A bulk donor with Rashba coupling, in a Zeeman field

In effective atomic units, H = ½p² + 0.2(σ_xp_y − σ_yp_x) − 0.05σ_z − 1/r, with Pauli matrices σ. Enclose E, the lowest level with J_z = L_z + σ_z/2 = −1/2 and odd parity in z, in the 3D continuum.

Bounds, including intermediate ones, are rounded outwards (lower ones down, upper ones up). Gaps and percentages come from the printed numbers.

Without the attraction, H₀ has the lowest band ½p² − √((0.2p_y)² + (0.2p_x)² + 0.05²). At its minimum the spin lies along the field, and the energy is E₀ = −0.05.

Absorbing the coupling into a matrix gauge field costs at most (0.04 + 0.04)/2, so the diamagnetic inequality in z > 0 gives E ≥ −0.125 − 0.04 − 0.05 = −0.215. Giving 0.36p² to the attraction puts its lowest level in this sector, n = 2, at −0.125/0.72. Then the band of H₀ − 0.36p² starts at −0.2²/0.56 − 0.28·0.05²/0.08 ≥ −0.08018. Together, E ≥ −0.25380. From above, the trial function r e^(−λr) with nℓ, m, spin = 2p, 0, ↓ has ⟨H⟩ = 0.5λ² − 0.5λ + 0.05, and λ = 0.5 gives E ≤ −0.075.

To prove E ≥ ε, show that H − ε has no negative eigenvalue. For a share t of the kinetic energy, write H − ε = [t(p² + λ²)/2 − 1/r] + W. The bracket is diagonal in the Sturmians, which are Coulomb functions with the common exponent λ and ⟨1/r⟩ = 1. Its entries are tλn − 1, with n = radial nodes + ℓ + 1, so only the first few are negative. If W ≥ 0, then W ≥ WP(PWP)⁻¹PW for any projector P (Aronszajn), and with P on a few Sturmians that leaves a finite matrix. For one function φ, with w = ⟨s, Wφ⟩ on each Sturmian s, the determinant changes sign, so that one negative eigenvalue is lifted, if ⟨φ, Wφ⟩ + Σw²/(tλn − 1) < 0. Sturmians left out of a table have w = 0.

Take t = 0.62, λ = 0.6 and ε = −0.177. Then the band of H₀ − 0.31p² starts at −0.2²/0.76 − 0.38·0.05²/0.08 ≥ −0.06451. That is at least ε + tλ²/2 = −0.0654, so W ≥ 0. For the single Sturmian φ with nℓ, m, spin = 2p, 0, ↓,
  Wφ = [0.456/r − 0.003 + 0.2(σ_xp_y − σ_yp_x) − 0.05σ_z]φ.
The table has each operator's element between s and φ at λ = 1. By scaling, w is their sum with the weights −0.003/0.6 = −0.005, 0.2 and −0.05/0.6 ≈ −0.083333, plus 0.456 for s = φ.
s (nℓ, m, spin) | overlap | σ_xp_y − σ_yp_x | σ_z | w | tλn − 1 | w²/(tλn − 1)
2p, 0, ↓ | 2 | 0 | −2 | 0.6127 | −0.256 | −1.466
3p, 0, ↓ | −1 | 0 | 1 | −0.07833 | 0.116 | 0.05289
3d, −1, ↑ | 0 | −√2 | 0 | −0.2828 | 0.116 | 0.6894
The last column and ⟨φ, Wφ⟩ = 0.6127 add up to −0.11 < 0. That lifts the bracket's only negative entry, so E ≥ −0.177.

A mixture φ = Σ c·s does better, at t = 0.67, λ = 0.5 and ε = −0.1585. Then the band of H₀ − 0.335p² starts at −0.2²/0.66 − 0.33·0.05²/0.08 ≥ −0.07092. That covers ε + tλ²/2 = −0.07475. With ⟨X⟩ for ⟨s, Xφ⟩ at λ = 0.5,
  w = ⟨s, Wφ⟩ = 0.165·n·c + 0.0335⟨1⟩ + 0.2⟨σ_xp_y − σ_yp_x⟩ − 0.05⟨σ_z⟩.
s (nℓ, m, spin) | c | ⟨1⟩ | ⟨σ_xp_y − σ_yp_x⟩ | ⟨σ_z⟩ | w | tλn − 1 | w²/(tλn − 1)
2p, 0, ↓ | 6 | 22.00 | −5.657 | −22.00 | 2.686 | −0.33 | −21.86
3p, 0, ↓ | 1 | −6.000 | 0 | 6.000 | −0.006000 | 0.005 | 0.0072
3d, −1, ↑ | 4 | 24.00 | −8.485 | 24.00 | −0.1130 | 0.005 | 2.554
4p, 0, ↓ | 0 | −3.1623 | 1.7889 | 3.1623 | 0.09373 | 0.34 | 0.026
4d, −1, ↑ | 0 | −9.798 | −1.732 | −9.798 | −0.1847 | 0.34 | 0.10
4f, 0, ↓ | 0 | 0 | −5.367 | 0 | −1.073 | 0.34 | 3.386
Here Σ cw = 15.66 and the last column sums to −15.79. Their total is negative, so E ≥ −0.1585.

Now P takes all Sturmians with n ≤ N. The upper bound is Rayleigh–Ritz's in the same shells, with its own λ, and both are checked in interval arithmetic.
N | functions | λ | t | lower | upper | gap/binding | seconds, given λ
2 | 1 | 0.55 | 0.68 | −0.176 | −0.075 | 1.0 | 0.009
3 | 3 | 0.5 | 0.67 | −0.1561 | −0.1439 | 0.12 | 0.009
4 | 6 | 0.5 | 0.65 | −0.14972 | −0.14871 | 0.010 | 0.009
6 | 15 | 0.5 | 0.65 | −0.1493999 | −0.1493928 | 7.1e-5 | 0.009
8 | 28 | 0.5 | 0.65 | −0.149398329 | −0.149398299 | 3.0e-7 | 0.01
The binding energy obeys 0.099398299 ≤ E₀ − E ≤ 0.099398329, and relative gaps use its lower end. The earlier lower bounds fall short of the best upper one by 66% (diamagnetic inequality), 105% (shared kinetic energy), 28% (one-function projection) and 9.2% (mixture).

Perturbation theory from −1/8 adds 0.05 at first order, and −0.04 (ℓ = 2) at second order. Its total, −0.1150, is above the best upper bound by 35% of the binding energy.

Keeping only the lowest angular momenta, at N = 6 and the same λ, with t searched afresh:
max ℓ | its weight in ψ at N = 8 (uncertified) | lower | upper
1 | 0.3721 | −0.174 | −0.075
2 | 0.5927 | −0.1558 | −0.1442
3 | 0.0286 | −0.14967 | −0.14873
4 | 0.0063 | −0.149439 | −0.149347

The best Ritz function's moments (uncertified), with the first trial's in brackets, are ⟨1/r⟩ ≈ 0.209 (0.250), ⟨r⟩ ≈ 6.02 (5.00), ⟨σ_xp_y − σ_yp_x⟩ ≈ −0.350 (0) and ⟨σ_z⟩ ≈ 0.198 (−1.00).

Other levels, bounded the same way:
sector | level | lower | upper | level − E ≥ | ≤
J_z = 1/2, even in z | 1 | −0.582916 | −0.582902 | −0.433518 | −0.433503
J_z = −1/2, even in z | 1 | −0.496722 | −0.496694 | −0.347324 | −0.347295
J_z = 3/2, even in z | 1 | −0.211527 | −0.211526 | −0.062129 | −0.062127

Varying a factor on the coupling:
factor | E₀ | binding at least | at most
0.3 | −0.05 | 0.060904 | 0.060905
0.7 | −0.05 | 0.080036 | 0.080037
1 | −0.05 | 0.099398 | 0.099399
1.4 | −0.05514 | 0.124838 | 0.124840